Anisotropic two-mode Rabi model: which of two sectors lies lower

A doublet (σz = ±1, σ₊ = σ₋† = |↑⟩⟨↓|) couples to untruncated oscillators a and b. In units of a's quantum,
H = a†a + b†b + 0.5σz + 0.2(abσ₊ + a†b†σ₋) + 0.1(a†b†σ₊ + abσ₋).
E₁ is the lowest energy among the states that H connects to |0,0,↑⟩ (no quanta in a, none in b), and E₂ the same for |0,1,↓⟩. Enclose E₂ − E₁.

Bounds are rounded outwards (lower ones down, upper ones up), and pivots are rounded down. Gaps come from the printed numbers.

First sector. abσ₋ annihilates |0,0,↑⟩, and a†b†σ₋ and a†b†σ₊ alternately generate |0,0,↑⟩, |1,1,↓⟩, |2,2,↑⟩, |3,3,↓⟩, |4,4,↑⟩, …. In this chain d(n) = ⟨n|H|n⟩ and β(n) = ⟨n−1|H|n⟩², counting sites from 0.
|2j,2j,↑⟩: d(2j) = 2j + 2j + 0.5 = 4j + 0.5, β(2j) = 0.01(2j)².
|2j+1,2j+1,↓⟩: d(2j+1) = (2j+1) + (2j+1) − 0.5 = 4j + 1.5, β(2j+1) = 0.04(2j+1)².
Thus d = 0.5, 1.5, 4.5, 5.5, 8.5, 9.5, 12.5, 13.5, … and β = 0, 0.04, 0.04, 0.36, 0.16, 1, 0.36, 1.96, ….

Second sector. abσ₊ annihilates |0,1,↓⟩, and a†b†σ₊ and a†b†σ₋ alternately generate |0,1,↓⟩, |1,2,↑⟩, |2,3,↓⟩, |3,4,↑⟩, |4,5,↓⟩, ….
|2j,2j+1,↓⟩: d(2j) = 2j + (2j+1) − 0.5 = 4j + 0.5, β(2j) = 0.04(2j+1)(2j).
|2j+1,2j+2,↑⟩: d(2j+1) = (2j+1) + (2j+2) + 0.5 = 4j + 3.5, β(2j+1) = 0.01(2j+2)(2j+1).
Thus d = 0.5, 3.5, 4.5, 7.5, 8.5, 11.5, 12.5, 15.5, … and β = 0, 0.02, 0.24, 0.12, 0.8, 0.3, 1.68, 0.56, ….

In the first sector, ψ = (10, −2) has Σψ² = 104 and Σdψ² = 50 + 6 = 56, and the links subtract 2(20√0.04) ≥ 8, so ⟨H⟩ ≤ (56 − 8)/104 ≤ 0.462. For any weight q > 0, a link can lower the energy by at most qψ(n)² + (β/q)ψ(n−1)², by a completed square. So H ≥ diag R, with R(n) = d(n) − q(n) − β(n+1)/q(n+1) and q(0) = 0. In the second sector, q(2j) = 1.25(2j+1) and q(2j+1) = 1.25(2j+2) give, for n ≥ 1,
R(2j) = 4j + 0.5 − 1.25(2j+1) − 0.008(2j+1) = 1.484j − 0.758,
R(2j+1) = 4j + 3.5 − 1.25(2j+2) − 0.032(2j+2) = 1.436j + 0.936.
Beyond site 3, R(n) ≥ R(4) = 2.21 ≥ x = 0.492, so there the pivots of H − x, eliminated inwards by p(n) = d(n) − x − β(n+1)/p(n+1), are at least q(n). From q(4) = 6.25, rounding down:
p(3): 7.008 − 0.8/6.25 → 6.88
p(2): 4.008 − 0.12/6.88 → 3.99
p(1): 3.008 − 0.24/3.99 → 2.947
p(0): 0.008 − 0.02/2.947 → 0.001
All are positive, so E₂ ≥ 0.492 > 0.462 ≥ E₁.

Conversely, for E₂, ψ = (20, −1) has Σψ² = 401 and Σdψ² = 200 + 3.5 = 203.5, and the links subtract 2(20√0.02) ≥ 5.65, so ⟨H⟩ ≤ (203.5 − 5.65)/401 ≤ 0.494. For E₁, q(2j) = 1.6(2j) and q(2j+1) = 1.6(2j+1) give
R(2j) = 4j + 0.5 − 1.6(2j) − 0.025(2j+1) = 0.75j + 0.475,
R(2j+1) = 4j + 1.5 − 1.6(2j+1) − 0.00625(2j+2) = 0.7875j − 0.1125.
Beyond site 3, R(n) ≥ R(5) = 1.4625 ≥ x = 0.46, and from q(4) = 6.4:
p(3): 5.04 − 0.16/6.4 → 5.015
p(2): 4.04 − 0.36/5.015 → 3.968
p(1): 1.04 − 0.04/3.968 → 1.029
p(0): 0.04 − 0.04/1.029 → 0.001
Hence 0.03 ≤ E₂ − E₁ ≤ 0.494 − 0.46 = 0.034.

With more digits, and the two gaps' sum relative to the splitting of about 0.0321:
last site kept | E₁ | E₂ | both gaps/splitting | decided | time
1 | [0.46103, 0.46149] | [0.49320, 0.49335] | 0.019 | yes | 6 ms
2 | [0.4611193, 0.4611262] | [0.49321235, 0.49321319] | 2.4e-4 | yes | 7 ms
3 | [0.461119651, 0.461119685] | [0.493212578, 0.493212590] | 1.4e-6 | yes | 8 ms
So 0.032092893 ≤ E₂ − E₁ ≤ 0.032092939 from the last row, against 0 without the coupling. The last row's upper states have ⟨a†a⟩ ≈ 0.0366, ⟨b†b⟩ ≈ 0.0366 and ⟨σz⟩ ≈ 0.927, against ⟨a†a⟩ ≈ 0.00237, ⟨b†b⟩ ≈ 1.00 and ⟨σz⟩ ≈ −0.995 (uncertified).

With the couplings scaled by λ:
λ | E₂ − E₁
0.25 | [0.00207, 0.00208]
0.5 | [0.00825, 0.00826]
0.75 | [0.0183, 0.0184]
1 | [0.0320, 0.0321]
1.25 | [0.0491, 0.0492]
1.5 | [0.0691, 0.0692]
2 | [0.116, 0.117]